The magnetization curve of the spin-(½, 1, 1) Heisenberg diamond chain with bonds between its nodes

Each cell n ∈ ℤ has spins aₙ, bₙ and cₙ of lengths ½, 1 and 1 (ħ = 1), and

H = H₀ − h Sᶻ_total, with H₀ = Σₙ [aₙ·bₙ + aₙ·cₙ + bₙ·aₙ₊₁ + cₙ·aₙ₊₁ + bₙ·cₙ + 0.25 aₙ·aₙ₊₁].

Bound M, the ground state's Sᶻ per cell, for h ≥ 0.

Bounds on energies, M and h are rounded outwards (lower ones down, upper ones up). Widths come from the printed bounds.

Let e(h) be the ground-state energy per cell. At h = 3.2, the translates of

K = 0.85 a₁·b₁ + 0.15 a₂·b₂ + a₁·c₁ + b₁·a₂ + c₁·a₂ + b₁·c₁ + 0.25 a₁·a₂ − 1.75 aᶻ₁ − 1.45 aᶻ₂ − 3.25 bᶻ₁ + 0.05 bᶻ₂ − 3.2 cᶻ₁

add up to H. The lowest sectors of K begin at −6.222 for total Sᶻ = 0 (26 states), −6.261 for 1 (22), −6.270 for 2 (13) and −6.097 for 3 (5). So e(3.2) ≥ −6.270.

Below, L ≤ e comes in the same way from clusters of up to seven spins, with the best added operator that cancels between translates. These are separate certificates, which are not printed, and L(3.2) = −6.2247 improves on the bound from K. A matrix-product state with ⟨H₀⟩ ≤ ε and magnetization m (both rounded safely) gives e ≤ U = ε − hm, rounded up. Reversing all spins shows that M ≥ 0 for h > 0. A ground state at h is a trial state at h′, so (h′ − h)M ≤ U(h) − L(h′), and the best h′ on each side gives the last column. A cluster certificate proves M = 2.5 for h > 5.001.

h | ε | m | U | L | proved M
0 | −2.4713 | 0 | −2.4713 | −2.4731 | within ±0.38
0.4 | −2.4094 | 0.5 | −2.6094 | −2.62 | 0.34 to 0.52
0.8 | −2.4094 | 0.5 | −2.8094 | −2.8172 | 0.47 to 1.05
1.2 | −1.4231 | 1.5 | −3.2231 | −3.2266 | 1.01 to 1.51
1.6 | −1.4231 | 1.5 | −3.8231 | −3.8257 | 1.4912 to 1.5010
2 | −1.4231 | 1.5 | −4.4231 | −4.4251 | 1.4956 to 1.5014
2.4 | −1.4231 | 1.5 | −5.0231 | −5.0248 | 1.4970 to 1.5020
2.8 | −1.4231 | 1.5 | −5.6231 | −5.6246 | 1.4978 to 1.5030
3.2 | −1.4231 | 1.5 | −6.2231 | −6.2247 | 1.4983 to 1.5060
3.6 | −1.4231 | 1.5 | −6.8231 | −6.8255 | 1.498 to 1.595
4 | −0.6055 | 1.7079 | −7.4371 | −7.461 | 1.52 to 1.90
4.4 | 0.3809 | 1.9441 | −8.1731 | −8.195 | 1.78 to 2.09
4.8 | 1.3074 | 2.1447 | −8.9871 | −9.009 | 1.98 to 2.38
5.2 | 3.0625 | 2.5 | −9.9375 | −9.9375 | 2.5

The trial energy −2.4094 − 0.5h exceeds L(0.4) by at most 0.0106 and L(0.8) by at most 0.0078, so 0.5 − 0.0106/(h − 0.4) ≤ M ≤ 0.5 + 0.0078/(0.8 − h) in between. For 0.5 ≤ h ≤ 0.7, this keeps M within 0.39 to 0.58, where 1/2 is 1/5 of saturation. The trial state at h = 0.4 has, averaged over n, ⟨aᶻₙ⟩ = −0.283, ⟨bᶻₙ⟩ = 0.391, ⟨cᶻₙ⟩ = 0.391, ⟨aₙ·bₙ⟩ = −0.363, ⟨aₙ·cₙ⟩ = −0.363, ⟨bₙ·aₙ₊₁⟩ = −0.363, ⟨cₙ·aₙ₊₁⟩ = −0.363, ⟨bₙ·cₙ⟩ = −1.000 and ⟨aₙ·aₙ₊₁⟩ = 0.174.

The trial energy −1.4231 − 1.5h exceeds L(1.2) by at most 0.0035 and L(3.6) by at most 0.0024, so 1.5 − 0.0035/(h − 1.2) ≤ M ≤ 1.5 + 0.0024/(3.6 − h) in between. For 1.8 ≤ h ≤ 3, this keeps M within 1.4941 to 1.5040, where 3/2 is 3/5 of saturation. The trial state at h = 1.2 has, averaged over n, ⟨aᶻₙ⟩ = −0.386, ⟨bᶻₙ⟩ = 0.943, ⟨cᶻₙ⟩ = 0.943, ⟨aₙ·bₙ⟩ = −0.618, ⟨aₙ·cₙ⟩ = −0.618, ⟨bₙ·aₙ₊₁⟩ = −0.618, ⟨cₙ·aₙ₊₁⟩ = −0.618, ⟨bₙ·cₙ⟩ = 1.000 and ⟨aₙ·aₙ₊₁⟩ = 0.202.

At h = 2.4, the rows 1.2 and 3.2 give (−3.2266 + 5.0231)/1.2 ≤ M ≤ (−5.0231 + 6.2247)/0.8. That interval depends on the cluster (a run of sites in the order a₁, b₁, c₁, a₂, …) as follows. The row a₁…b₂ beats the −6.270 of K on the same cluster, because K has only simple weights and no other added operator.

best of up to three clusters of each length, by the sum of both L | L(1.2) | L(3.2) | M(2.4) | width, as a part of saturation | time
a₁…a₂ | −3.504 | −6.289 | 1.26 to 1.59 | 13% | 0.09 s
a₁…b₂ | −3.448 | −6.269 | 1.31 to 1.56 | 10% | 0.2 s
a₁…c₂ | −3.238 | −6.238 | 1.487 to 1.519 | 1.3% | 0.5 s
first table (up to 7 spins) | −3.2266 | −6.2247 | 1.4970 to 1.5020 | 0.20% | 2 s

The rounded table can't prove an exactly flat plateau, but it limits how wide one can be. A state of magnetization M has ⟨H₀⟩ ≥ L + hM for every row of the first table. To be a ground state it must lie at or below every trial energy, which is possible only between the fields listed here for chosen values of M.

M | ⟨H₀⟩ ≥ | lowest h | highest h
1/2 | −2.4172 | (−2.4172 + 2.4713)/0.5 ≥ 0.10 | (−1.4231 + 2.4172)/(1.5 − 0.5) ≤ 1.00
3/2 | −1.4246 | (−1.4246 + 2.4094)/(1.5 − 0.5) ≥ 0.98 | (−0.6055 + 1.4246)/(1.7079 − 1.5) ≤ 3.94